A one-dimensional cluster ABC with contact forces

The real line holds one particle A of mass 1, one particle B of mass 1 and one particle C of mass 3. H = Σpᵢ²/2mᵢ + Σgᵢⱼδ(xᵢ − xⱼ) over three pairs (ħ = 1), where g(AB) = −4, g(AC) = 1 and g(BC) = −2. Is ABC stable, and where is the bottom E of its spectrum?

Decimal bounds, including those on the margin of stability, are rounded outwards (lower ones down, upper ones up). Percentages come from the printed bounds.

A pair of reduced mass μ has the cusp exp(−κ|x|), with κ = −μg: κ(AB) = 4 × 1/2 = 2, κ(AC) = −1 × 3/4 = −3/4 and κ(BC) = 2 × 3/4 = 3/2. So AB is bound at −½ × 2 × 4 = −4 and BC is bound at −½ × 3/2 × 2 = −3/2.

Hall–Post: the internal kinetic energy is the sum of the pairs' relative ones with weights (mᵢ + mⱼ)/5, and each weight divides that pair's energy. Dropping the AC repulsion leaves E ≥ −4/(2/5) − (3/2)/(4/5) = −95/8 = −11.8750.

Barta: E is at least the least Hψ/ψ of any positive ψ. The product ψ of the three cusps cancels every δ, and decays in each gap at the rate a = Σκ of the pairs spanning it. With vᵢ = −∂ᵢ ln ψ/mᵢ, the three orderings up to reflection have
ordering | a | v | Hψ/ψ = −Σ½mv² | probability
ABC | 5/4, 3/4 | −5/4, 1/2, 1/4 | −25/32 − 1/8 − 3/32 = −1 | 7/11
ACB | 5/4, 7/2 | −5/4, −3/4, 7/2 | −25/32 − 27/32 − 49/8 = −31/4 | 3/22
BAC | 7/2, 3/4 | −7/2, 11/4, 1/4 | −49/8 − 121/32 − 3/32 = −10 | 5/22
The least value, in BAC, proves E ≥ −10. The probabilities go as 1/Πa, and averaging gives E ≤ −349/88 ≤ −3.9659.

The v need not be a gradient. Squaring ∂ᵢ + mᵢvᵢ proves E ≥ −max Σ½mv² whenever the separation speeds of two neighbours, before and after their exchange, add up to at least −2g: 8 for AB, −2 for AC and 4 for BC. The optimum rounds to this, with v reversed and negated in mirror images.
ordering | v | Σ½mv²
ABC | −2.92, 0.49, 0.81 | 5.3674
ACB | −0.66, −0.76, 2.92 | 5.3474
BAC | −2.53, 2.06, 0.16 | 5.36065
In BAC, for instance, BA has 4.59 + 3.41 = 8 with ABC and AC has −1.9 − 0.1 = −2 with BCA. Hence E ≥ −5.3674.

For an upper bound, let the rate in a gap depend freely on the two groups that it separates: a = 2 for A–BC, 3.1 for B–AC and 1.3 for C–AB.
ordering | probability | v | Σ½mv² | contacts Σga
ABC | 0.4844 | −2, 0.7, 13/30 | 2.527 | −8 − 2.6 = −10.6
ACB | 0.2031 | −2, −11/30, 3.1 | 7.007 | 2 − 6.2 = −4.2
BAC | 0.3125 | −3.1, 1.8, 13/30 | 6.707 | −12.4 + 1.3 = −11.1
The unrounded entries give E ≤ −4.7133, and sums of 3, 8 and 24 such functions give −4.8055, −4.8718 and −4.8826 (0.44 s).

Against E ≤ −4.8826, relative gaps are 143% for Hall–Post, 105% for Barta and 9.8% for the unrounded v, whose bound is −5.3593 (5 ms). Dropping the AC repulsion lowers that to −6.031. Uncertified, the optimum's multipliers (and the trial state) give probability 0.335 (0.436) to ABC, 0.387 (0.333) to BAC and 0.278 (0.231) to ACB, while ⟨δ⟩ is 1.96 (1.95) for AB, 0.37 (0.74) for AC and 1.63 (1.36) for BC.

Thresholds are −4 for C + AB, −3/2 for A + BC and 0 for B + AC. So ABC is stable, by at least 0.8826 and at most 1.3593, against C + AB.